Frustrating spins 1 on an 8-site fragment of the face-centred cubic lattice

All 8 sites have spin s = 1. H = Σ J Sᵢ·Sⱼ over 13 bonds:
J = 4 on 2–5, 2–6, 4–5, 4–7, 5–8
J = 1 on 1–2, 3–4, 6–8, 7–8
J = x on 2–4, 5–6, 5–7, 6–7
As x rises from 0, bound the first point x* at which the ground state's total spin changes.

Bounds are rounded outwards (lower ones down, upper ones up), and the intercepts and slopes of the states' lines are rounded up. Percentages come from the printed bounds.

Write H = A + xB. For x ≤ 0, Lieb–Mattis applies to the sublattices {1,3,5,6,7} and {2,4,8}, of spins 5×1 = 5 and 3×1 = 3, so S = 2. Let E be the lowest energy with S = 2, and F that of the other 8 sectors. Certified diagonalization (<0.1 s) gives, at x = 0:
S | multiplets | energy ≥ | slope ⟨B⟩ ≤
0 | 91 | −31.460 | 3.059
1 | 232 | −31.728 | 3.155
2 | 280 | −32.143 | 3.289
3 | 238 | −29.314 | 3.301
4 | 154 | −24.424 | 3.244
5 | 76 | −17.120 | 3.227
The 3 sectors left out have energy ≥ −7.505.

Split B into solvable pieces, with S(…) summing spins:
  0.5 S(5,6,7)² ≥ 0
  S₂·S₄ ≥ −1×(1 + 1) = −2
Subtract the squares' s(s+1) terms, 1.5×2 = 3. So B ≥ −2 − 3 = −5. By Weyl, F ≥ −31.728 − 5x while E's state at x = 0 gives E ≤ −32.142 + 3.289x, so x* ≥ 0.414/8.289 ≥ 0.0499.

E and F are concave, so they lie above their chords and below their states' lines ⟨A⟩ + x⟨B⟩. The spin holds while one of E's lines is under F's chords, and has changed once one of F's lines is under E's chords. A coarse scan first finds the spin changed at x = 1.5, so start there.
x = 1.5: E ≥ −28.472 with line −29.846 + 0.917x, and F ≥ −28.962 (S = 0) with line −28.464 − 0.331x.
  −32.142 + 3.289x minus F's chord is −0.414 at 0 and 1.7535 at 1.5, so x* ≥ 1.5×0.414/2.1675 ≥ 0.28.
  −28.464 − 0.331x minus E's chord is 3.679 at 0 and −0.4885 at 1.5, so x* ≤ 1.5×3.679/4.1675 ≤ 1.33.
x = 1: E ≥ −29.281 with line −31.49 + 2.211x, and F ≥ −29.213 (S = 1) with line −30.692 + 1.48x.
  −32.142 + 3.289x minus F's chord is −0.414 at 0 and 0.36 at 1, so x* ≥ 1×0.414/0.774 ≥ 0.53.
  −28.464 − 0.331x minus E's chord is 0.486 at 1 and −0.4885 at 1.5, so x* ≤ 1 + 0.5×0.486/0.9745 ≤ 1.25.
x = 0.8: E ≥ −29.758 with line −31.797 + 2.551x, and F ≥ −29.566 (S = 1) with line −31.187 + 2.028x.
  [0, 0.8] is safe: at worst, where two of E's lines meet at 0.345/0.738, −30.604 < −30.465.
  [0.8, 1] is safe: at worst, at 1, −29.279 < −29.213.
  −31.49 + 2.211x minus F's chord is −0.066 at 1 and 0.7885 at 1.5, so x* ≥ 1 + 0.5×0.066/0.8545 ≥ 1.03.
x = 1.1: E ≥ −29.07 with line −31.273 + 2.004x, and F ≥ −29.081 (S = 1) with line −30.36 + 1.164x.
  −31.273 + 2.004x minus F's chord is −0.056 at 1 and 0.0124 at 1.1, so x* ≥ 1 + 0.1×0.056/0.0684 ≥ 1.0818.
  −30.36 + 1.164x minus E's chord is 0.085 at 1 and −0.0096 at 1.1, so x* ≤ 1 + 0.1×0.085/0.0946 ≤ 1.0899.
x = 1.085: E ≥ −29.0996 with line −31.309 + 2.0364x, and F ≥ −29.0984 (S = 1) with line −30.4138 + 1.2125x.
  [1, 1.085] is safe: at worst, at 1.085, −29.0995 < −29.0984.
  −31.309 + 2.0364x minus F's chord is −0.001106 at 1.085 and 0.01204 at 1.1, so x* ≥ 1.085 + 0.015×0.001106/0.013146 ≥ 1.0862.
  −30.4138 + 1.2125x minus E's chord is 0.0013625 at 1.085 and −0.01005 at 1.1, so x* ≤ 1.085 + 0.015×0.0013625/0.0114125 ≤ 1.0868.

So 1.0862 ≤ x* ≤ 1.0868. The width is 0.055% of the lower end, and Weyl's bound reached 4.6% of that end. To first order in x, S = 0 would cross at (−31.46 + 32.143)/(3.289 − 3.059) ≈ 2.97. Classical spins start to cant near 0.826. Further diagonalization finds a ground state with S = 1 at x = 1.09; S = 0 at x = 1.5, 2, 3, 5 and 10.